16 quantum particles joined as a chain of 16: bounds from springs

16 distinguishable particles of mass 1 move in the one-dimensional continuum at zero total momentum. They are bonded along 1–2, 2–3, 3–4, 4–5, 5–6, 6–7, 7–8, 8–9, 9–10, 10–11, 11–12, 12–13, 13–14, 14–15, 15–16, and H = Σpᵢ²/2mᵢ + Σ_bonds v(r), with ħ = 1. Bound the ground-state energy E for v = ln r and v = r.

Bounds are rounded outwards (lower ones down, upper ones up), and the constants in their formulas in the safe direction. Percentages come from the printed numbers.

If the kinetic energy is at least Σap², with each p conjugate to its bond, then E is at least the sum of the lowest levels e(a) of ap² + v. The naive split divides each particle's 1/2m equally among its bonds. Any springs kr²/2 on the bonds give a split that wastes nothing: if their ground state has ⟨r²⟩ = (1/2)D on a bond, then a = kD²/2 and p = Σₗ⟨rₗ·r⟩pₗ/⟨r²⟩ (optimized Hall–Post). In the tables D, a and e are rounded down in turn, and sums count each bond of a row. For k = 1 the normal modes' z = ω² are 0.0384, 0.152, 0.337, 0.586, 0.889, 1.23, 1.61, 2, 2.39, 2.77, 3.11, 3.41, 3.66, 3.85, 3.96, so Σω = ΣD ≈ 19.4.
bonds | naive a | D | a
1–2, 15–16 | 1/2 + 1/4 = 3/4 | 1.35813 | 0.92225
2–3, 14–15 | 1/4 + 1/4 = 1/2 | 1.29348 | 0.83654
3–4, 13–14 | 1/4 + 1/4 = 1/2 | 1.28221 | 0.82203
4–5, 12–13 | 1/4 + 1/4 = 1/2 | 1.27837 | 0.81711
5–6, 11–12 | 1/4 + 1/4 = 1/2 | 1.27666 | 0.81493
6–7, 10–11 | 1/4 + 1/4 = 1/2 | 1.27581 | 0.81384
7–8, 9–10 | 1/4 + 1/4 = 1/2 | 1.27540 | 0.81332
8–9 | 1/4 + 1/4 = 1/2 | 1.27528 | 0.81316

For v = ln r, scaling gives e(a) ≥ −0.529838 + (ln a)/2. The best springs obey k ∝ 1/D, solved by iteration (0.3 s) and rounded.
bond | naive e | e at k = 1 | tuned k | D | a | e
1–2 (×2) | −0.6737 | −0.5704 | 0.89 | 1.4365 | 0.9182 | −0.5726
2–3 (×2) | −0.8765 | −0.6191 | 0.97 | 1.3150 | 0.8386 | −0.6179
3–4 (×2) | −0.8765 | −0.6279 | 0.99 | 1.2895 | 0.8230 | −0.6273
4–5 (×2) | −0.8765 | −0.6309 | 0.99 | 1.2845 | 0.8167 | −0.6311
5–6 (×2) | −0.8765 | −0.6322 | 1 | 1.2771 | 0.8154 | −0.6319
6–7 (×2) | −0.8765 | −0.6329 | 1 | 1.2758 | 0.8138 | −0.6329
7–8 (×2) | −0.8765 | −0.6332 | 1 | 1.2754 | 0.8133 | −0.6332
8–9 | −0.8765 | −0.6333 | 1 | 1.2753 | 0.8131 | −0.6333
Summing over bonds gives E ≥ −12.7419 (naive), −9.3265 (k = 1) and −9.3271 (tuned k). Parabolas α + 2.46 kr²/2 that touch v lie above it, so envelope theory gives Σα + (1/2)Σω ≤ −14.0841 + 9.5686 × √2.46, and E ≤ 0.9237. A Gaussian with variances sD has ⟨H⟩ ≤ 2.3922/s + 7.5 ln s − 7.5338, so E ≤ −8.6039 at s = 0.319. Write it as exp(−ρ²/4s). Any function of this hyperradius ρ sees at most −0.63792∇² + 15 ln ρ − 27.333 in 15 dimensions, the operator that reproduces those terms, so E ≤ −8.6862. On a tree, a product of two-body ground states has no cross terms, so E ≤ 15 e(1) ≤ −7.9475, as e(1) ≤ −0.529837.
Thus −9.3265 ≤ E ≤ −8.6862. Relative to ⟨T⟩ = 7.5, the three splits fall short by 54%, 8.5% and 8.5%, and the envelope misses by 128%. After rounding, tuning the springs gains nothing.

For v = r, scaling gives e(a) ≥ 1.01879 a^(1/3). The best springs obey k ∝ 1/√D, solved by iteration (0.2 s) and rounded.
bond | naive e | e at k = 1 | tuned k | D | a | e
1–2 (×2) | 0.925 | 0.99167 | 0.96 | 1.38507 | 0.92084 | 0.99116
2–3 (×2) | 0.808 | 0.95994 | 0.99 | 1.30048 | 0.83716 | 0.96018
3–4 (×2) | 0.808 | 0.95436 | 1 | 1.28266 | 0.82260 | 0.95458
4–5 (×2) | 0.808 | 0.95245 | 1 | 1.27843 | 0.81719 | 0.95248
5–6 (×2) | 0.808 | 0.95160 | 1 | 1.27667 | 0.81494 | 0.95161
6–7 (×2) | 0.808 | 0.95118 | 1 | 1.27582 | 0.81385 | 0.95118
7–8 (×2) | 0.808 | 0.95098 | 1 | 1.27541 | 0.81333 | 0.95098
8–9 | 0.808 | 0.95091 | 1 | 1.27528 | 0.81316 | 0.95091
Summing over bonds gives E ≥ 12.354 (naive), 14.37527 (k = 1) and 14.37525 (tuned k). Parabolas α + 1.35 kr²/2 that touch v lie above it, so envelope theory gives Σα + (1/2)Σω ≤ 5.594 + 9.644 × √1.35, and E ≤ 16.800. A Gaussian with variances sD has ⟨H⟩ ≤ 2.4110/s + 13.619 √s, so E ≤ 14.453 at s = 0.5. Functions of its hyperradius see at most −0.64294∇² + 3.5755 ρ in 15 dimensions, so E ≤ 14.442. On a tree, a product of two-body ground states has no cross terms, so E ≤ 15 e(1) ≤ 15.282, as e(1) ≤ 1.0188.
Thus 14.37527 ≤ E ≤ 14.442. Relative to the best upper bound, the three splits fall short by 14%, 0.46% and 0.46%, and the envelope misses by 16%. After rounding, tuning the springs gains nothing.